Weighted clusters for the spin-1 Heisenberg model in a field on the maple-leaf lattice, J = (1, 1, 0.2), h = 2.5

Spins 1 sit on the infinite maple-leaf lattice (3⁴.6). Its 2D cell has six sites (A1 to A6), and A4(0,−1) is A4 shifted by (0,−1) cells. Each cell's 15 bonds form three symmetry classes:
class 1, J₁ = 1: A1–A2, A1–A5, A2–A5, A3–A4, A3–A6, A4–A6 (making triangles)
class 2, J₂ = 1: A1–A4(0,−1), A2–A6, A3–A5(−1,0) (making dimers)
class 3, J₃ = 0.2: A1–A3(1,0), A1–A6(0,−1), A2–A3, A2–A4(0,−1), A4–A5(−1,0), A5–A6 (making hexagons)
H = Σ J Sᵢ·Sⱼ − h Σ Sᶻᵢ counts each bond once, with h = 2.5 and ħ = 1. Bound the ground-state energy per site, e.

Bounds are rounded outwards (lower ones down, upper ones up). Gaps and percentages come from the printed numbers.

Let c₁, c₂, c₃ be the means of ⟨S·S⟩ over each class and m that of ⟨Sᶻ⟩ over the sites. Then e = c₁ + 0.5 c₂ + 0.2 c₃ − 2.5 m. Let each bond take the field (25/34)|J| from each end. One bond has S·S = −2, −1, 1 at total spin 0, 1, 2, and its lowest levels there are −2, −59/34, −8/17 in classes 1 and 2; −0.4, −59/170, −8/85 in class 3. Term by term, e ≥ −(3/2) × 2 − 0.4 = −3.4000.

Any state bounds e from above. These repeat a unit along the given cell vectors, perhaps with commuting or disjoint gates on top, so that interval arithmetic can evaluate them on the infinite lattice.
optimized unit | repeated by | e ≤
18 unentangled spins | (1,2) (1,−1) | −1.5286
18 spins with 45 commuting gates exp(−iθSᶻSᶻ), one a bond, in local axes | (1,2) (1,−1) | −1.6897
one 10-site and one 8-site cluster | (1,2) (1,−1) | −1.6977
one 10-site and one 8-site cluster joined by five 3-site gates | (1,2) (1,−1) | −1.7493

For Anderson's cluster bound, spread one cell's total couplings, 6 for c₁, 3 for c₂, 1.2 for c₃ and −15 for m, over the matching terms in a cluster, to make an operator W. Averaged over its symmetry copies, ⟨W⟩ = 6e in the ground state, so e ≥ λ/6 for its lowest eigenvalue λ. The weights can be tuned, and other terms added with weights that cancel over equivalent places, since neither changes that average. These are five of 29 clusters tried with tuned weights, each the best trade-off of bound and simplicity in its size range, except II, picked as a weaker contrast:
I, A1 with three of its five neighbours: A1, A3(1,0), A5, A2
II, a class-2 bond with two of its six neighbours: A1, A4(0,−1), A2, A6(0,−1)
III, A1 with four of its five neighbours: A1, A3(1,0), A5, A2, A4(0,−1)
IV, a class-1 triangle with three of its six neighbours: A1, A2, A5, A6, A3(1,0), A4(0,−1)
V, a class-2 bond with its six neighbours: A1, A4(0,−1), A2, A6(0,−1), A5, A3(0,−1), A3(1,0), A5(−1,−1)

The table has certified lower bounds on e, with the number of free weights in brackets. The gap is from a row's best bound to the best trial state's energy, relative to that energy's magnitude, 1.7493.
cluster | sites | bonds by class | equal weights | tuned weights | added one- and two-site terms | added three-site terms | gap | seconds
I | 4 | 3+1+1 | −2.2938 | −1.9371 (5) | −1.9071 (19) | −1.8959 (27) | 8.4% | 0.4
II | 4 | 2+1+2 | −2.5586 | −2.4013 (1) | −2.3673 (2) | none free | 35% | 0.3
III | 5 | 3+2+2 | −2.2582 | −1.8742 (8) | −1.8457 (38) | −1.8391 (88) | 5.1% | 1
IV | 6 | 3+3+3 | −2.3323 | −1.8398 (1) | −1.8334 (3) | none free | 4.8% | 0.7
V | 8 | 6+3+4 | −2.1685 | −1.8367 (7) | −1.8183 (35) | not run | 3.9% | 5
On V, tuned weights close 79% of the gap from −2.1685 and added one- and two-site terms 4.4%.

Number the sites of IV from 1 to 6. Each row's terms share its weight evenly.
for | terms | equal weight | mean in a ground state of that W | tuned weight
c₁ | 1–2, 1–3, 2–3 | 6 | −0.948 | 6
c₂ | 1–6, 2–4, 3–5 | 3 | −0.304 | 3
c₃ | 1–5, 2–6, 3–4 | 1.2 | 0.091 | 1.2
m | 1, 2, 3 | −7.5 | 0.049 | −11.7
m | 4, 5, 6 | −7.5 | 0.951 | −3.3
Equal weights let m be 0.049 on site 1 but 0.951 on the equivalent site 4. Tuning gives these two terms the weights −3.9 and −1.1, and both means become 0.346 in a mixture of the tuned W's lowest states. For total Sᶻ = 0, 1, 2, 3, 4, W's lowest levels are −10.3743, −10.7929, −11.0389, −11.0367, −10.4045, and no other sector goes below the least of them. With these rounded weights, interval Cholesky factorization proves W ≥ −11.0389, so e ≥ −1.8399. The table's −1.8398 comes from a separate certificate, with the weights tuned to seven decimals.

That optimum still tells apart operators that the lattice makes equivalent. Added terms equalize the set below, the best of up to four tried, using one of the two further free weights.
added terms | mean beforehand | weight
(Sᶻ₁)², (Sᶻ₂)², (Sᶻ₃)² | 0.662 | 0.5
(Sᶻ₄)², (Sᶻ₅)², (Sᶻ₆)² | 0.513 | −0.5
The five earlier weights are now 6, 3, 1.2, −11.9, −3.1. With this rounding, W ≥ −11.0062, so e ≥ −1.8344, a gain of 0.0055. The table's −1.8334 comes from a separate certificate, with all three free weights tuned to seven decimals.

The best lower bound is the table's entry for V with added one- and two-site terms, whose certificate isn't printed. So −1.8183 ≤ e ≤ −1.7493, which is 0.2207 to 0.2897 below the unentangled state's −1.5286.
uncertified mean | optimum of cluster V | best trial state | difference × coefficient in e
c₁ | −0.4764 | −0.4018 | 0.0746
c₂ | −0.9607 | −0.8829 | 0.0389
c₃ | 0.2648 | 0.2921 | 0.0055
m | 0.3658 | 0.3858 | −0.0500
The last column adds up to 0.0690, which is cluster V's gap.

Retuning cluster IV, without added terms, at other values of h gives these bounds, beside its uncertified means:
h | e ≥ | c₁ | c₂ | c₃ | m
1 | −1.4773 | −0.71 | −1.34 | 0.19 | 0.14
1.5 | −1.5601 | −0.68 | −1.27 | 0.20 | 0.19
2 | −1.6782 | −0.59 | −1.12 | 0.23 | 0.29
3 | −2.0583 | −0.27 | −0.75 | 0.40 | 0.50
3.5 | −2.3083 | −0.27 | −0.75 | 0.40 | 0.50
4.5 | −2.9387 | 0.28 | 0.08 | 0.61 | 0.75
Used as a trial state at another h, the original ground state has energy e + (−m)(h − 2.5), which can't be below that row's bound. Since e ≤ −1.7493, h = 3.5 gives m ≤ (−2.3083 + 1.7493)/(−1) ≤ 0.559 and h = 1.5 gives m ≥ (−1.5601 + 1.7493)/1 ≥ 0.189.